Kambe's coupling scheme for a Heisenberg magnet on a graph of six sites and 13 bonds

Site i has spin sᵢ and spin vector Sᵢ (ħ = 1). Find the lowest eigenvalue E₀, and the fields h at which the magnetization jumps when −hΣᵢ Sᵢᶻ is added, for
  (a) H = 5S₁·S₂ + 5S₁·S₃ + 3S₁·S₄ + 3S₁·S₅ + 3S₁·S₆ + 5S₂·S₃ + 3S₂·S₄ + 3S₂·S₅ + 3S₂·S₆ + 3S₃·S₄ + 3S₃·S₅ + 3S₃·S₆ + 2S₄·S₅, with all spins 1/2
  (b) H = 4S₁·S₂ + 2S₁·S₃ + 3S₁·S₄ + 3S₁·S₅ + 3S₁·S₆ + 2S₂·S₃ + 3S₂·S₄ + 3S₂·S₅ + 3S₂·S₆ + 3S₃·S₄ + 3S₃·S₅ + 3S₃·S₆ + S₄·S₅, with spin 1/2 on sites 1, 2, 3 and 6; 1 on sites 4 and 5
  (c) H = 5S₁·S₂ − 2S₁·S₃ + S₁·S₄ + S₁·S₅ + S₁·S₆ − 2S₂·S₃ + S₂·S₄ + S₂·S₅ + S₂·S₆ + S₃·S₄ + S₃·S₅ + S₃·S₆ + 3S₄·S₅, with spin 1/2 on sites 1, 2, 3 and 6; 3/2 on sites 4 and 5
  (d) H = 2S₁·S₂ + S₁·S₃ + S₁·S₄ + S₁·S₅ + S₁·S₆ + S₂·S₃ + S₂·S₄ + S₂·S₅ + S₂·S₆ + S₃·S₄ + S₃·S₅ + S₃·S₆ + S₄·S₅, with all spins 1/2

(a) Let A = S₁ + S₂, B = A + S₃, C = S₄ + S₅, D = C + S₆, S = B + D. Then
  H = 5S₁·S₂ + 5A·S₃ + 2S₄·S₅ + 3B·D = B² + C² − (3/2)D² + (3/2)S² − 57/8.
These squares commute, a group of spin p has the square p(p + 1), and only the triangle rule ties their spins. For each spin of each group, keep the least sum of the terms within it, with the spins of its two parts that reach it:
  For A, spin 0 gives 0; 1 gives 0
  For B, spin 1/2 from (0, 1/2) gives 3/4; 3/2 from (1, 1/2) gives 15/4
  For C, spin 0 gives 0; 1 gives 2
  For D, spin 1/2 from (0, 1/2) gives −9/8; 3/2 from (1, 1/2) gives 2 − 45/8 = −29/8
  For S, spin 0 from (1/2, 1/2) gives 3/4 − 9/8 = −3/8; 1 from (1/2, 3/2) gives 3/4 − 29/8 + 3 = 1/8; 2 from (1/2, 3/2) gives 3/4 − 29/8 + 9 = 49/8; 3 from (3/2, 3/2) gives 15/4 − 29/8 + 18 = 145/8

So E₀ = −3/8 − 57/8 = −15/2, at total spin 0. Minimizing each square separately would give −12, 60% too low. The slopes of the lower convex hull of the last line are the fields: the magnetization jumps to 1 at h = 1/2, to 2 at h = 6 and to 3 at h = 12.

(b) With the same groups,
  H = 4S₁·S₂ + 2A·S₃ + S₄·S₅ + 3B·D = A² − (1/2)B² + (1/2)C² − (3/2)D² + (3/2)S² − 23/4.
The least partial sums are
  For A, spin 0 gives 0; 1 gives 2
  For B, spin 1/2 from (0, 1/2) gives −3/8; 3/2 from (1, 1/2) gives 2 − 15/8 = 1/8
  For C, spin 0 gives 0; 1 gives 1; 2 gives 3
  For D, spin 1/2 from (0, 1/2) gives −9/8; 3/2 from (1, 1/2) gives 1 − 45/8 = −37/8; 5/2 from (2, 1/2) gives 3 − 105/8 = −81/8
  For S, spin 0 from (3/2, 3/2) gives 1/8 − 37/8 = −9/2; 1 from (3/2, 5/2) gives 1/8 − 81/8 + 3 = −7; 2 from (1/2, 5/2) gives −3/8 − 81/8 + 9 = −3/2; 3 from (1/2, 5/2) gives −3/8 − 81/8 + 18 = 15/2; 4 from (3/2, 5/2) gives 1/8 − 81/8 + 30 = 20

So E₀ = −7 − 23/4 = −51/4, at total spin 1. Minimizing each square separately would give −83/4, 63% too low. The magnetization jumps to 2 at h = 11/2, to 3 at h = 9 and to 4 at h = 25/2.

(c) With the same groups,
  H = 5S₁·S₂ − 2A·S₃ + 3S₄·S₅ + B·D = (7/2)A² − (3/2)B² + (3/2)C² − (1/2)D² + (1/2)S² − 57/4.
The least partial sums are
  For A, spin 0 gives 0; 1 gives 7
  For B, spin 1/2 from (0, 1/2) gives −9/8; 3/2 from (1, 1/2) gives 7 − 45/8 = 11/8
  For C, spin 0 gives 0; 1 gives 3; 2 gives 9; 3 gives 18
  For D, spin 1/2 from (0, 1/2) gives −3/8; 3/2 from (1, 1/2) gives 3 − 15/8 = 9/8; 5/2 from (2, 1/2) gives 9 − 35/8 = 37/8; 7/2 from (3, 1/2) gives 18 − 63/8 = 81/8
  For S, spin 0 from (1/2, 1/2) gives −9/8 − 3/8 = −3/2; 1 from (1/2, 1/2) gives −9/8 − 3/8 + 1 = −1/2; 2 from (1/2, 3/2) gives −9/8 + 9/8 + 3 = 3; 3 from (3/2, 3/2) gives 11/8 + 9/8 + 6 = 17/2; 4 from (3/2, 5/2) gives 11/8 + 37/8 + 10 = 16; 5 from (3/2, 7/2) gives 11/8 + 81/8 + 15 = 53/2

So E₀ = −3/2 − 57/4 = −63/4, at total spin 0. Minimizing each square separately would give −111/4, 76% too low. The magnetization jumps to 1 at h = 1, to 2 at h = 7/2, to 3 at h = 11/2, to 4 at h = 15/2 and to 5 at h = 21/2.

(d) With the same groups,
  H = 2S₁·S₂ + A·S₃ + S₄·S₅ + B·D = (1/2)A² + (1/2)C² − (1/2)D² + (1/2)S² − 21/8.
The least partial sums are
  For A, spin 0 gives 0; 1 gives 1
  For B, spin 1/2 from (0, 1/2) gives 0; 3/2 from (1, 1/2) gives 1
  For C, spin 0 gives 0; 1 gives 1
  For D, spin 1/2 from (0, 1/2) gives −3/8; 3/2 from (1, 1/2) gives 1 − 15/8 = −7/8
  For S, spin 0 from (1/2, 1/2) gives −3/8; 1 from (1/2, 3/2) gives −7/8 + 1 = 1/8; 2 from (1/2, 3/2) gives −7/8 + 3 = 17/8; 3 from (3/2, 3/2) gives 1 − 7/8 + 6 = 49/8

So E₀ = −3/8 − 21/8 = −3, at total spin 0. Minimizing each square separately would give −9/2, 50% too low. The magnetization jumps to 1 at h = 1/2, to 2 at h = 2 and to 3 at h = 4.